Is Seidl's plan optimal for three electrons with a softened Coulomb repulsion?

On a continuous line, the unit cells from x = 0 to 8 have constant densities ρ = A 0.1, B 0.15, C 0.2, D 0.35, E 0.65, F 0.5, G 0.45, H 0.6. Pairs at distance d repel with w = 1/√(d² + 2.25). V is the least mean repulsion of any plan, a joint distribution of the 3 positions with density ρ.

Bounds on V are rounded outwards (lower ones down, upper ones up), and percentages come from the printed numbers. Numbers after “at least” are rounded down, and those after “within” up, as is the constant κ.

With ∫xρ = 15.1 and ∫x²ρ = 87.20, the mean d² of a pair is at most (87.20 − 228.01/3) ≈ 11.2, which would need a fixed centre of mass. As w is falling and convex in d², V ≥ 0.818.

The running totals of ρ are 0.1, 0.25, 0.45, 0.8, 1.45, 1.95, 2.4, 3. Seidl's plan puts particles where they reach t, t + 1 and t + 2, for t uniform in (0, 1), moving linearly through
t | positions | repulsion, at the unrounded positions
0 | 0, 4.31, 6.11 | 0.804
0.1 | 1, 4.46, 6.33 | 0.862
0.25 | 2, 4.69, 6.67 | 0.932
0.4 | 2.75, 4.92, 7 | 0.991
0.45 | 3, 5, 7.08 | 1.019
0.8 | 4, 5.7, 7.67 | 1.098
0.95 | 4.23, 6, 7.92 | 1.093
1 | 4.31, 6.11, 8 | 1.092
Integrating over t gives V ≤ 1.000806. The plan would be optimal if w were convex in d, but w is concave below d ≈ 1.06. The tangent at d = 1.91 stays under w down to 0, and using it on that stretch makes w convex and gives V ≥ 1.000516. The two differ because neighbours come within 1.70.

A plan on cell centres becomes a continuous one, with the same distances, when all particles slide together across their cells. This one gives V ≤ 1.026:
probability | cells | d | repulsion, rounded
0.1 | AEG | 4, 6, 2 | 0.234 + 0.162 + 0.400 = 0.796
0.15 | BEG | 3, 5, 2 | 0.298 + 0.192 + 0.400 = 0.890
0.15 | CEG | 2, 4, 2 | 0.400 + 0.234 + 0.400 = 1.034
0.05 | CEH | 2, 5, 3 | 0.400 + 0.192 + 0.298 = 0.890
0.35 | DFH | 2, 4, 2 | 0.400 + 0.234 + 0.400 = 1.034
0.15 | EFH | 1, 3, 2 | 0.555 + 0.298 + 0.400 = 1.253
0.05 | EGH | 2, 3, 1 | 0.400 + 0.298 + 0.555 = 1.253

For a lower bound, take any plan and round each coordinate up or down at random, independently and without bias, to a mesh of spacing h. That adds a variance of h²/6 on average, so if w″ ≤ κ the repulsion rises by at most κh²/6 for each pair, or κh²/2 in all. Here w″ peaks at d² = 3.375, and κ = 0.06 suffices. Whatever the plan, each cell's weight goes equally to its ends, giving node occupations m. So for any potential u on the nodes, the rounded plan costs at least the mesh bound, Σmu + min(repulsion − Σu), minimized over all their configurations. For h = 1, with an optimal u rounded:
x = 0, 1, 2, 3, 4, 5, 6, 7, 8: m = 0.05, 0.125, 0.175, 0.275, 0.5, 0.575, 0.475, 0.525, 0.3; u = 0, 0.094, 0.188, 0.332, 0.551, 0.642, 0.642, 0.457, 0.238
Rounded down, Σmu is 1.3968 and the minimum is −0.3977, with particles at 1, 5 and 6.

Finer meshes, with upper bounds from sliding plans across cells of side h (the best of which stands for V in gap/V), give
h | nodes | mesh bound | κh²/2, rounded up | V ≥ | V ≤ | gap/V | time
1 | 9 | 0.999 | 0.030 | 0.969 | 1.026 | 5.7% | 0.01 s
1/2 | 17 | 1.0007 | 0.0075 | 0.9932 | 1.0080 | 1.5% | 0.01 s
1/4 | 33 | 1.0007 | 0.0019 | 0.9988 | 1.0027 | 0.39% | 0.02 s
1/8 | 65 | 1.00082 | 0.00047 | 1.00035 | 1.00125 | 0.090% | 0.05 s
1/16 | 129 | 1.000829 | 0.000118 | 1.000711 | 1.000899 | 0.019% | 0.2 s
1/32 | 257 | 1.000806 | 0.000030 | 1.000776 | 1.000834 | 0.0058% | 1 s

The best of these bounds are 1.000776 ≤ V ≤ 1.000806, so Seidl's plan is within 0.0030%, but not proved optimal. Changing the range in w = 1/√(d² + s), and taking the better of the mesh h = 1/16 and the bounds from Seidl's plan:
s | V ≥ | V ≤ | Seidl's plan | which is
0.25 | 1.1785 | 1.1786 | 1.1786 | optimal, as the tangent at d = 0.64 leaves w unchanged at all its distances
1 | 1.0995 | 1.0996 | 1.0996 | optimal, as the tangent at d = 1.28 leaves w unchanged at all its distances
6.25 | 0.81151 | 0.81160 | 0.81334 | too high by at least 0.21%
20.25 | 0.5560 | 0.5561 | 0.5618 | too high by at least 1.0%